Bounds on the magnetization curve of the spin-1 Heisenberg antiferromagnet on the ruby lattice, J = (1/2, 1)

Spins 1 sit on the infinite ruby lattice (3.4.6.4). Its 2D cell has six sites (A1 to A6), and A4(0,1) is A4 shifted by (0,1) cells. Each cell's twelve bonds form two symmetry classes:
class 1, J₁ = 1/2: A1–A3, A1–A6, A2–A4, A2–A5, A3–A6, A4–A5 (making triangles)
class 2, J₂ = 1: A1–A2, A1–A4(0,1), A2–A3(−1,0), A3–A5(0,1), A4–A6(−1,0), A5–A6 (making hexagons)
H = Σ J Sᵢ·Sⱼ − h Σ Sᶻᵢ counts each bond once, with ħ = 1. Bound the ground-state energy per site e at every h ≥ 0, and the field h* at which all spins become polarized.

Decimal bounds and ranges are rounded outwards (lower ends down, upper ends up). Gaps come from the rounded bounds.

Let c₁, c₂ be the mean of ⟨S·S⟩ over each class, and m that of ⟨Sᶻ⟩. Then e = (1/2)c₁ + c₂ − hm. A piece with total spin T has Tᶻ ≤ T, so any rising line under its levels, plotted against T, is an operator inequality in Tᶻ. Averaged over the piece's symmetry copies, it holds for these means in any state. S₁, S₂, … are a piece's spins as listed, and a sum of spins shares its letter with its quantum number.

The bond A1–A3 has levels −2, −1, 1 at T = 0, 1, 2, so c₁ ≥ max[−2, 2m − 2, 4m − 3].
The bond A1–A2 likewise gives c₂ ≥ max[−2, 2m − 2, 4m − 3].
(a) On the triangle {A1, A3, A6}, T = S₁+S₂+S₃ gives S₁·S₂ + S₁·S₃ + S₂·S₃ = (1/2)T(T+1) − 3. Its lowest level for each T is −3, −2, 0, 3 at T = 0, 1, 2, 3, and Tᶻ averages to 3m. So
  3c₁ ≥ max[−3, 3m − 3, 6m − 4, 9m − 6].
(b) On the two-arm star {A1, A2, A4(0,1)}, K = S₂+S₃ and T = S₁+K give S₁·K = (1/2)T(T+1) − (1/2)K(K+1) − 1. Its lowest level for each T is −2, −3, −1, 2 at T = 0, 1, 2, 3, and Tᶻ averages to 3m. So
  2c₂ ≥ max[−3, 6m − 5, 9m − 7].
(c) On the 5-site piece {A1, A2, A4(0,1), A3, A6}, K = S₄+S₅, L = S₂+S₃+K and T = S₁+L give 2S₁·L + S₄·S₅ = T(T+1) − L(L+1) + (1/2)K(K+1) − 4. Its lowest level for each T is −6, −8, −9, −9, −1, 9 at T = 0, 1, 2, 3, 4, 5, and Tᶻ averages to 5m. So
  5c₁ + 4c₂ ≥ max[−9, 40m − 33, 50m − 41].

Minimizing e under these, with c₁ ≤ 1, c₂ ≤ 1 and |m| ≤ 1, gives a broken line:
h | optimal c₁, c₂ | optimal m | e ≥
0 to 6/5 | −3/5, −3/2 | 1/4 | −9/5 − (1/4)h
6/5 to 5/2 | −9/13, −18/13 | 4/13 | −45/26 − (4/13)h
5/2 to 3 | −2/3, −4/3 | 1/3 | −5/3 − (1/3)h
3 to 5 | −1/3, −1 | 1/2 | −7/6 − (1/2)h
5 to 11/2 | 0, −1/3 | 2/3 | −1/3 − (2/3)h
above 11/2 | 1, 1 | 1 | 3/2 − h
As e is concave in h, and its slope is at least −1, only the corners need proof, each by a positive combination of the inequalities. For example:
  h = 0: e = (3/5)c₂ + (1/10)(5c₁ + 4c₂) ≥ −9/10 − 9/10 = −9/5
  h = 3: e = (c₂ − 2m) + (1/2)(c₁ − 2m) ≥ −2 − 2/3 = −8/3
  h = 11/2: e = (c₂ − 4m) + (1/2)(c₁ − 3m) ≥ −3 − 1 = −4

Trial states give upper bounds. In the cone state the spins have azimuth 0° at A1, 180° at A2, 120° at A3, 300° at A4, 60° at A5, 240° at A6, advancing by 120° and 240° per cell along the axes, and one polar angle θ. So e ≤ −(5/4) sin²θ + (3/2) cos²θ − h cos θ, which is least at cos θ = (2/11)h, up to 1.
State 1 has all spins up: c₁ = 1, c₂ = 1 and m = 1, so e ≤ 3/2 − h.

The pieces are added one at a time below. Gaps are relative to 1.250, the size of the trial energy at h = 0. The last column is what the inequalities allow once e is at most the trial energy, before that is rounded.
h | e ≥ from bonds | with (a) | with (b) | with (c) | e ≤ | gap | m over its saturated value
0 | −3.000 | −2.500 | −2.000 | −1.800 | −1.250 (cone) | 44% | ≤ 0.48
1 | −3.000 | −2.500 | −2.125 | −2.050 | −1.340 (cone) | 57% | ≤ 0.59
2 | −3.000 | −2.500 | −2.375 | −2.347 | −1.613 (cone) | 59% | ≤ 0.69
3 | −3.000 | −2.667 | −2.667 | −2.667 | −2.068 (cone) | 48% | 0.08 to 0.78
4 | −3.500 | −3.167 | −3.167 | −3.167 | −2.704 (cone) | 37% | 0.22 to 0.87
5 | −4.000 | −3.667 | −3.667 | −3.667 | −3.522 (cone) | 12% | 0.42 to 0.96

Above h = 11/2 the lower bound equals the polarized state's energy, so h* ≤ 11/2 = 5.5. The cone is lower than that state up to h = 11/2. So h* = 11/2 exactly.